Keeping one direction of a positive remainder for a Hulthén potential with exponential terms

(a) A particle in three dimensions has H = −∇² + V with V = −4/(e^r − 1) − 10e^(−r) (ħ²/2m = 1). E₀ is its lowest energy. Compare V with a solvable potential, then improve that bound by the Cauchy–Schwarz inequality.
(b) As in (a), with V = −4/(e^r − 1) − 16e^(−r).

Bounds are rounded outwards (lower ones down, upper ones up). Percentages come from the rounded numbers as printed.

(a) The ground state has no node, so work among s states. On u = rψ, with u(0) = 0, H acts as −u″ + Vu. Put z = 1 − e^(−r) ∈ (0, 1), so that z′ = 1 − z and V = −4/z − 6 + 10z.

With the Hulthén potential V₀ = −5/z, H₀ has levels eₙ = −(5 + (n + 1)²)²/(2n + 2)² while (n + 1)² < 5, and a continuum from −5. It has φ = z e^(−2r) at energy e₀ = −9 and a gap Δ = 63/16 above it. The remainder P = V − V₀ − 1/4 is nonnegative,
  z(V − V₀ − 1/4) = 1 − 25z/4 + 10z² = 10(z − 5/16)² + 3/128 ≥ 0
and dropping it gives E₀ ≥ −9 + 1/4 = −35/4.

Keep instead P ≥ |Pφ⟩⟨Pφ|/⟨P⟩ and H₀ ≥ e₀ + Δ(1 − |φ⟩⟨φ|). Their sum exceeds e₀ by at least the lower eigenvalue δ of a 2 × 2 matrix on the span of φ and Pφ, with trace Δ + ⟨P²⟩/⟨P⟩ and determinant Δ⟨P⟩. Averaging over the normalized φ², ⟨zⁿ⁺¹⟩/⟨zⁿ⟩ = (n + 3)/(n + 7), so ⟨1/z²⟩ = 15, ⟨1/z⟩ = 3, ⟨z⟩ = 3/7 and ⟨z²⟩ = 3/14. Then
  ⟨P⟩ = ⟨1/z − 25/4 + 10z⟩ = 3 − 25/4 + 30/7 = 29/28
  ⟨P²⟩ = ⟨1/z² − 25/(2z) + 945/16 − 125z + 100z²⟩ = 15 − 75/2 + 945/16 − 375/7 + 150/7 = 495/112
  trace = 63/16 + (495/112)/(29/28) = 3807/464 and determinant = 261/64
so E₀ ≥ −35/4 + δ = −35/4 + 3807/928 − √((3807/928)² − 261/64) > −8.2186. From above, φ itself gives E₀ ≤ −35/4 + 29/28 = −54/7 < −7.7142.

Take u = (1 + z)φ with φ = z e^(−5r/2), so that u′/φ = 1/z − 3/2 − 9z/2. Averaging over the normalized φ², ⟨zⁿ⁺¹⟩/⟨zⁿ⟩ = (n + 3)/(n + 8), so ⟨1/z²⟩ = 21, ⟨1/z⟩ = 7/2, ⟨z⟩ = 3/8, ⟨z²⟩ = 1/6 and ⟨z³⟩ = 1/12. Then
  norm = ⟨1 + 2z + z²⟩ = 1 + 3/4 + 1/6 = 23/12
  kinetic = ⟨1/z² − 3/z − 27/4 + 27z/2 + 81z²/4⟩ = 21 − 21/2 − 27/4 + 81/16 + 27/8 = 195/16
  potential = ⟨−4/z − 14 − 6z + 14z² + 10z³⟩ = −14 − 14 − 9/4 + 7/3 + 5/6 = −325/12
and E₀ ≤ (195/16 − 325/12)/(23/12) = −715/92 < −7.7717.

So −8.2186 ≤ E₀ ≤ −7.7717, a gap of 5.7% of the binding energy. Numerically (uncertified) E₀ ≈ −7.77439. On the same scale the lower bounds −8.7500 and −8.2186 miss it by 13% and 5.7%, and the upper bounds −7.7142 and −7.7717 by 0.77% and 0.035%. The projection recovers 54% of what dropping P lost.

(b) Put z = 1 − e^(−r) ∈ (0, 1), so that z′ = 1 − z and V = −4/z − 12 + 16z.

With the Hulthén potential V₀ = −5/z, H₀ has levels eₙ = −(5 + (n + 1)²)²/(2n + 2)² while (n + 1)² < 5, and a continuum from −5. It has φ = z e^(−2r) at energy e₀ = −9 and a gap Δ = 63/16 above it. The remainder P = V − V₀ + 4 is nonnegative,
  z(V − V₀ + 4) = 1 − 8z + 16z² = 16(z − 1/4)² ≥ 0
and dropping it gives E₀ ≥ −9 − 4 = −13.

Averaging over the normalized φ², ⟨zⁿ⁺¹⟩/⟨zⁿ⟩ = (n + 3)/(n + 7), so ⟨1/z²⟩ = 15, ⟨1/z⟩ = 3, ⟨z⟩ = 3/7 and ⟨z²⟩ = 3/14. Then
  ⟨P⟩ = ⟨1/z − 8 + 16z⟩ = 3 − 8 + 48/7 = 13/7
  ⟨P²⟩ = ⟨1/z² − 16/z + 96 − 256z + 256z²⟩ = 15 − 48 + 96 − 768/7 + 384/7 = 57/7
  trace = 63/16 + (57/7)/(13/7) = 1731/208 and determinant = 117/16
so E₀ ≥ −13 + δ = −13 + 1731/416 − √((1731/416)² − 117/16) > −12.002. From above, φ itself gives E₀ ≤ −13 + 13/7 = −78/7 < −11.142.

Take u = (1 + 2z)φ with φ = z e^(−3r), so that u′/φ = 1/z − 10z. Averaging over the normalized φ², ⟨zⁿ⁺¹⟩/⟨zⁿ⟩ = (n + 3)/(n + 9), so ⟨1/z²⟩ = 28, ⟨1/z⟩ = 4, ⟨z⟩ = 1/3, ⟨z²⟩ = 2/15 and ⟨z³⟩ = 2/33. Then
  norm = ⟨1 + 4z + 4z²⟩ = 1 + 4/3 + 8/15 = 43/15
  kinetic = ⟨1/z² − 20 + 100z²⟩ = 28 − 20 + 40/3 = 64/3
  potential = ⟨−4/z − 28 − 48z + 16z² + 64z³⟩ = −16 − 28 − 16 + 32/15 + 128/33 = −8908/165
and E₀ ≤ (64/3 − 8908/165)/(43/15) = −5388/473 < −11.391.

So −12.002 ≤ E₀ ≤ −11.391, a gap of 5.4% of the binding energy. Numerically (uncertified) E₀ ≈ −11.3964. On the same scale the lower bounds −13.000 and −12.002 miss it by 14% and 5.3%, and the upper bounds −11.142 and −11.391 by 2.2% and 0.047%. The projection recovers 62% of what dropping P lost.